The three lowest ³S levels of Li⁺, with the nucleus screened at κ = 0.06

Two electrons move in continuous space around a fixed nucleus of charge 3. In atomic units,
H = p₁²/2 + p₂²/2 − 3exp(−0.06r₁)/r₁ − 3exp(−0.06r₂)/r₂ + 1/r₁₂.
The ³S sector has L = 0, even parity and antisymmetry in the positions of 1 and 2. Its continuum starts at E∞, the screened 1s energy of Li²⁺. Enclose its lowest levels E₁ ≤ E₂ ≤ E₃, relative to the binding energies Bₖ = E∞ − Eₖ, taking the bound on E₄ from a homotopy.

Bounds and the final ranges are rounded outwards (lower ends down, upper ends up), but Ritz values along the path to the nearest. Gaps, shortfalls and margins come from the printed numbers, unless stated otherwise.

The start. Dropping 1/r₁₂ leaves H(0), two electrons in −3exp(−0.06r)/r. Counting nodes in interval arithmetic gives −4.3226649539 ≤ E∞ ≤ −4.3226649538. Every other orbital lies above −0.96, and twice that exceeds E∞, so below E∞ one electron stays in 1s. Screening raises a level by between 0 and 0.18:
orbital | Coulomb | screened ≥ | Coulomb + 0.18
2s | −1.125000 | −0.955336 | −0.945000
3s | −0.500000 | −0.342181 | −0.320000
4s | −0.281250 | −0.138414 | −0.101250
5s | −0.180000 | −0.054271 | 0
6s | −0.125000 | −0.017601 | 0.055000
7s | −0.091837 | −0.003190 | 0.088163
There is no 8s level below −0.0002.
Adding E∞, the lowest ³S levels of H(0) are at least −5.278001 (1s2s), −4.664846 (1s3s), −4.461079 (1s4s), −4.376936 (1s5s), −4.340266 (1s6s), −4.325855 (1s7s) and −4.322865 (all the rest).

The homotopy. H(t) = H(0) + t/r₁₂ increases with t, so a lower bound on a level holds for all later t. Each step picks a t at which level j is still under the known bound ρ on level j + 1, and bounds level j by Temple's inequality, Eⱼ ≥ ⟨H⟩ − σ²/(ρ − ⟨H⟩), for a function of 93 terms with variance σ². It starts from H(0)'s level 7, and rounds each bound down:
t | known | ⟨H(t)⟩ | σ² | new
0.09 | E₇ ≥ −4.322865 | −4.3230830 | 2.443e-8 | E₆ ≥ −4.323196
0.31 | E₆ ≥ −4.323196 | −4.3238437 | 2.96e-7 | E₅ ≥ −4.324301
0.615 | E₅ ≥ −4.324301 | −4.3256760 | 1.6542e-6 | E₄ ≥ −4.32688
So the index falls from 7 to 4.

The lowest Ritz values along the path, in the homotopy's space of 93 terms, with – for those above E∞:
t | E₁ | E₂ | E₃ | E₄ | E₅
0 | −5.277972 | −4.664817 | −4.461070 | −4.376934 | −4.340265
0.25 | −5.140504 | −4.597862 | −4.423268 | −4.354154 | −4.326707
0.5 | −5.009204 | −4.535222 | −4.388570 | −4.333977 | –
0.75 | −4.884310 | −4.477060 | −4.357180 | – | –
1 | −4.766129 | −4.423597 | −4.329418 | – | –

Temple and Lehmann. Take the bound on E₄ as ρ = −4.32688. No level lies between E₃ and ρ, so (H − E₃)(H + 4.32688) ≥ 0. Any ψ with ⟨H⟩ < −4.32688 and variance σ² then gives E₃ ≥ ⟨H⟩ − σ²/(−4.32688 − ⟨H⟩). Temple's bound uses the third Rayleigh–Ritz function, and Lehmann's the function that maximizes the right-hand side, among
ψ = P(Ω) exp(−3r₁ − 0.5r₂) + P(Ω − 2) exp(−4.5r₁ − 4.5r₂) − (1 ↔ 2),
where each P(n) is any polynomial of degree n in r₁, r₂, r₁₂ (absent for n < 0). The table gives the Ritz upper bound, that function's variance, the two lower bounds, and the gap from Lehmann to Ritz.
Ω | terms | Ritz | σ² | Temple | Lehmann | gap/B₃ | seconds
1 | 4 | 0.3482 | 10.1 | – | – | – | 0.03
2 | 10 | −4.1331 | 2.11 | – | – | – | 0.04
3 | 21 | −4.32855 | 0.00106 | −4.97 | −4.420 | 14 | 0.2
4 | 38 | −4.32891 | 0.00429 | −6.5 | −4.393 | 9.5 | 0.3
5 | 63 | −4.32939 | 2.62e-5 | −4.340 | −4.3334 | 0.59 | 0.8
6 | 97 | −4.32941 | 1.01e-4 | −4.370 | −4.3307 | 0.19 | 2
7 | 142 | −4.32941 | 2.55e-6 | −4.3305 | −4.32957 | 0.024 | 3
8 | 199 | −4.329418 | 2.07e-6 | −4.33024 | −4.329446 | 0.0041 | 6
Up to Ω = 2 the Ritz value exceeds −4.32688, so no lower bound is given. Interval arithmetic certifies −4.329446 ≤ E₃ ≤ −4.329418, and the upper bound gives the scale B₃ ≈ 0.006753.

Where the slack in E₃ is. By quadrature, each range of the larger distance holds these shares of the Ritz function's probability and variance:
max(r₁, r₂) | probability at Ω = 6 | σ² at Ω = 3 | σ² at Ω = 6
below 0.2 | < 0.1% | 16.3% | 45.7%
0.2 to 1 | 0.2% | 61.3% | 41.7%
1 to 10 | 20.0% | 18.4% | 9.4%
10 to 30 | 79.8% | 4.0% | 3.2%
above 30 | < 0.1% | < 0.1% | < 0.1%

Level 2. The lower bound on E₃, rounded down, now serves as ρ = −4.3295, with
ψ = P(Ω) exp(−3r₁ − 0.87r₂) + P(Ω − 2) exp(−4.5r₁ − 4.5r₂) − (1 ↔ 2).
Ω | terms | Ritz | σ² | Temple | Lehmann | gap/B₂ | seconds
1 | 4 | −3.89 | 5.24 | – | – | – | 0.04
2 | 10 | −4.409 | 0.0411 | −4.93 | −4.485 | 0.75 | 0.07
3 | 21 | −4.4223 | 0.00779 | −4.507 | −4.4260 | 0.037 | 0.2
4 | 38 | −4.42349 | 0.00122 | −4.437 | −4.42382 | 0.0033 | 0.5
5 | 63 | −4.423591 | 8.22e-5 | −4.42447 | −4.423622 | 3.1e-4 | 1
6 | 97 | −4.4235975 | 1.08e-5 | −4.42372 | −4.4236032 | 5.6e-5 | 2
7 | 142 | −4.42359796 | 5.45e-7 | −4.4236038 | −4.42359851 | 5.5e-6 | 3
8 | 199 | −4.423597984 | 5.54e-8 | −4.42359858 | −4.423598050 | 6.5e-7 | 6
Up to Ω = 1 the Ritz value exceeds −4.3295, so no lower bound is given. At Ω = 2, by the unrounded values, Lehmann gives up about 0.0034 in ⟨H⟩ to cut σ² from 0.0411 to 0.00602. So −4.423598050 ≤ E₂ ≤ −4.423597984, and the upper bound gives the scale B₂ ≈ 0.1009.

A certificate of 9 terms:
ψ = (1 − 2.09r₂ − 0.109r₁₂ + 0.494r₂² + 0.0489r₁r₂ − 0.0619r₁r₁₂ + 0.019r₁₂² + 0.00328r₁r₁₂² + 0.0123r₂⁴) exp(−3r₁ − 0.87r₂) − (1 ↔ 2)
has ⟨H⟩ ≈ −4.42305 and σ² ≈ 4.60e-4. Subtracting 4.60e-4/0.09355 gives E₂ ≥ −4.4280, which is 0.044 B₂ short of the upper bound. Refitting without each term in turn, with unrounded coefficients, multiplies the shortfall by 11, 12, 4.4, 5.9, 1.5, 1.6, 2.7, 1.2, 14.

What mattered for E₂. With the space at Ω = 6 restricted in one way at a time, the unrounded bounds lie this far from the unrounded Ritz value at Ω = 8, in units of B₂:
restriction | terms | Ritz above | Lehmann below
full space | 97 | 4.0e-6 | 5.2e-5
without exp(−4.5r₁ − 4.5r₂) | 84 | 1.2e-5 | 3.8e-4
no r₁₂ in P | 34 | 0.0027 | 0.11
even powers of r₁₂ in P | 58 | 1.9e-4 | 0.039
P linear in r₁₂ | 59 | 3.2e-5 | 0.0061
P quadratic in r₁₂ | 76 | 4.8e-6 | 3.5e-4

Level 1. The lower bound on E₂, rounded down, now serves as ρ = −4.424, with
ψ = P(Ω) exp(−3r₁ − 1.3r₂) + P(Ω − 2) exp(−4.5r₁ − 4.5r₂) − (1 ↔ 2).
Ω | terms | Ritz | σ² | Temple | Lehmann | gap/B₁ | seconds
0 | 1 | −4.30 | 5.27 | – | – | – | 0.02
1 | 4 | −4.759 | 0.0451 | −4.90 | −4.790 | 0.070 | 0.03
2 | 10 | −4.76596 | 0.00214 | −4.7723 | −4.7672 | 0.0028 | 0.06
3 | 21 | −4.76613 | 2.37e-4 | −4.76683 | −4.76627 | 3.2e-4 | 0.2
4 | 38 | −4.766136 | 1.52e-5 | −4.766181 | −4.766158 | 5.0e-5 | 0.4
6 | 97 | −4.76613659 | 6.75e-7 | −4.7661386 | −4.76613741 | 1.8e-6 | 2
Up to Ω = 0 the Ritz value exceeds −4.424, so no lower bound is given. At Ω = 2, by the unrounded values, Lehmann gives up about 4.3e-4 in ⟨H⟩ to cut σ² from 0.00214 to 5.42e-4. So −4.76613741 ≤ E₁ ≤ −4.76613659, and the upper bound gives the scale B₁ ≈ 0.4435.

A certificate of 8 terms:
ψ = (r₂ + 0.985r₁ + 0.155r₁₂ + 0.836r₂² − 0.884r₁r₂ + 0.273r₁r₁₂ + 0.211r₁r₂r₁₂ − 0.116r₁r₁₂²) exp(−3r₁ − 1.3r₂) − (1 ↔ 2)
has ⟨H⟩ ≈ −4.76603 and σ² ≈ 3.85e-4. Subtracting 3.85e-4/0.34203 gives E₁ ≥ −4.7672, which is 0.0024 B₁ short of the upper bound. Refitted without each term in turn, the shortfall grows by factors of 30, 22, 9.4, 130, 16, 3.4, 4.2, 2.4.

Uncertified moments of three trial functions for E₁, where a cusp is the mean logarithmic slope of ψ at contact:
function | Ritz, Ω = 2 | Lehmann, Ω = 2 | Ritz, Ω = 6
⟨r₁⟩ = ⟨r₂⟩ | 1.496 | 1.469 | 1.505
⟨r₁₂⟩ | 2.566 | 2.515 | 2.583
⟨1/r₁₂⟩ | 0.4601 | 0.4686 | 0.4588
cusp in r₁ (Kato's value: −3) | −2.993 | −2.998 | −3.000

What the starting level buys:
start at t = 0 | steps in t | E₄ ≥ | margin over E₃'s upper bound, in B₃
E₄ ≥ −4.376936 | none | −4.376936 | too low
E₅ ≥ −4.340266 | 0.405 | −4.342483 | too low
E₆ ≥ −4.325855 | 0.255, 0.58 | −4.329417 | 1.5e-4
E₇ ≥ −4.322865 | 0.09, 0.31, 0.615 | −4.32688 | 0.38

What follows. One unit of energy is about 27.211 eV, and the approximate values come from the lower ends. The last 2 columns show how far each lower bound falls short of the best upper one, divided by that level's scale.
k | Bₖ | ≈ Bₖ in eV | H(0) | Lehmann
1 | 0.44347163 to 0.44347246 | 12.1 | 1.2 | 1.8e-6
2 | 0.100933030 to 0.100933097 | 2.75 | 2.4 | 6.5e-7
3 | 0.006753 to 0.006782 | 0.184 | 19 | 0.0041
Any fourth ³S level is bound by at most 0.0043.